Bounds on the magnetization curve of the spin-1/2 Heisenberg antiferromagnet on a modulated square-octagon lattice, J = (1, 2/3, 1/3)

Spins 1/2 sit on an infinite square-octagon lattice with a periodic pattern of couplings. Its 2D cell has eight sites (A1 to A8), and A6(0,−1) is A6 shifted by (0,−1) cells. Each cell's twelve bonds form three symmetry classes:
class 1, J₁ = 1: A1–A8, A2–A3, A4–A5, A6–A7 (making dimers)
class 2, J₂ = 2/3: A1–A6, A2–A4, A3–A5, A7–A8 (making dimers)
class 3, J₃ = 1/3: A1–A2, A3–A6(0,−1), A4–A8(−1,0), A5–A7(−1,−1) (making dimers)
H = Σ J Sᵢ·Sⱼ − h Σ Sᶻᵢ counts each bond once, with ħ = 1. Bound the ground-state energy per site e at every h ≥ 0, and the field h* at which all spins become polarized.

Decimal bounds and ranges are rounded outwards (lower ends down, upper ends up). Gaps come from the rounded bounds.

Let c₁, c₂, c₃ be the mean of ⟨S·S⟩ over each class, and m that of ⟨Sᶻ⟩. Then e = (1/2)c₁ + (1/3)c₂ + (1/6)c₃ − hm. A piece with total spin T has Tᶻ ≤ T, so any rising line under its levels, plotted against T, is an operator inequality in Tᶻ. Averaged over the piece's symmetry copies, it holds for these means in any state. S₁, S₂, … are a piece's spins as listed, and a sum of spins shares its letter with its quantum number.

The bond A1–A8 has levels −3/4, 1/4 at T = 0, 1, so c₁ ≥ max[−3/4, 2m − 3/4].
The bond A1–A6 likewise gives c₂ ≥ max[−3/4, 2m − 3/4].
The bond A1–A2 likewise gives c₃ ≥ max[−3/4, 2m − 3/4].
(a) On the square {A1, A7, A6, A8} (opposite corners first), K = S₁+S₂, L = S₃+S₄ and T = K+L give K·L = (1/2)T(T+1) − (1/2)L(L+1) − (1/2)K(K+1). Its lowest level for each T is −2, −1, 1 at T = 0, 1, 2, and Tᶻ averages to 4m. So
  2c₁ + 2c₂ ≥ max[−2, 4m − 2, 8m − 3].
(b) On the two-arm star {A1, A2, A8}, K = S₂+S₃ and T = S₁+K give S₁·K = (1/2)T(T+1) − (1/2)K(K+1) − 3/8. Its lowest level for each T is −1, 1/2 at T = 1/2, 3/2, and Tᶻ averages to 3m. So
  c₁ + c₃ ≥ max[−1, (9/2)m − 7/4].

Minimizing e under these, with c₁ ≤ 1/4, c₂ ≤ 1/4, c₃ ≤ 1/4 and |m| ≤ 1/2, gives a broken line:
h | optimal c₁, c₂, c₃ | optimal m | e ≥
0 to 2/3 | −1/4, −3/4, −3/4 | 0 | −1/2
2/3 to 4/3 | −1/2, −1/4, −1/2 | 1/8 | −5/12 − (1/8)h
4/3 to 2 | −1/4, −1/4, −1/4 | 1/4 | −1/4 − (1/4)h
above 2 | 1/4, 1/4, 1/4 | 1/2 | 1/4 − (1/2)h
As e is concave in h, and its slope is at least −1/2, only the corners need proof, each by a positive combination of the inequalities:
  h = 0: e = (1/3)(c₁ + c₂) + (1/6)(c₁ + c₃) ≥ −1/3 − 1/6 = −1/2
  h = 2/3: e = (1/3)(c₁ + c₂ − 2m) + (1/6)(c₁ + c₃) ≥ −1/3 − 1/6 = −1/2
  h = 4/3: e = (1/6)(c₁ − 2m) + (1/6)(c₃ − 2m) + (1/3)(c₁ + c₂ − 2m) ≥ −1/8 − 1/8 − 1/3 = −7/12
  h = 2: e = (1/2)(c₁ − 2m) + (1/3)(c₂ − 2m) + (1/6)(c₃ − 2m) ≥ −3/8 − 1/4 − 1/8 = −3/4

Trial states give upper bounds. In the cone state the spins have azimuth 0° at A1, 180° at A2, 0° at A3, 0° at A4, 180° at A5, 180° at A6, 0° at A7, 180° at A8 in every cell, and one polar angle θ. So e ≤ −(1/4) sin²θ + (1/4) cos²θ − (1/2)h cos θ, which is least at cos θ = (1/2)h, up to 1.
State 1 has each class-1 bond at its lowest level with T = Tᶻ = 0: c₁ = −3/4, c₂ = 0, c₃ = 0 and m = 0, so e ≤ −3/8.
State 2 has all spins up: c₁ = 1/4, c₂ = 1/4, c₃ = 1/4 and m = 1/2, so e ≤ 1/4 − (1/2)h.

The pieces are added one at a time below. Gaps are relative to 0.375, the size of the trial energy at h = 0. The last column is what the inequalities allow once e is at most the trial energy, before that is rounded.
h | e ≥ from bonds | with (a) | with (b) | e ≤ | gap | m over its saturated value
0 | −0.750 | −0.584 | −0.500 | −0.375 (state 1) | 33% | ≤ 0.32
0.5 | −0.750 | −0.584 | −0.500 | −0.375 (state 1) | 33% | ≤ 0.50
1 | −0.750 | −0.584 | −0.542 | −0.375 (state 1) | 45% | ≤ 0.75
1.5 | −0.750 | −0.625 | −0.625 | −0.531 (cone) | 25% | 0.07 to 0.88

Above h = 2 the lower bound equals the polarized state's energy, so h* ≤ 2. The cone is lower than that state up to h = 2. So h* = 2 exactly.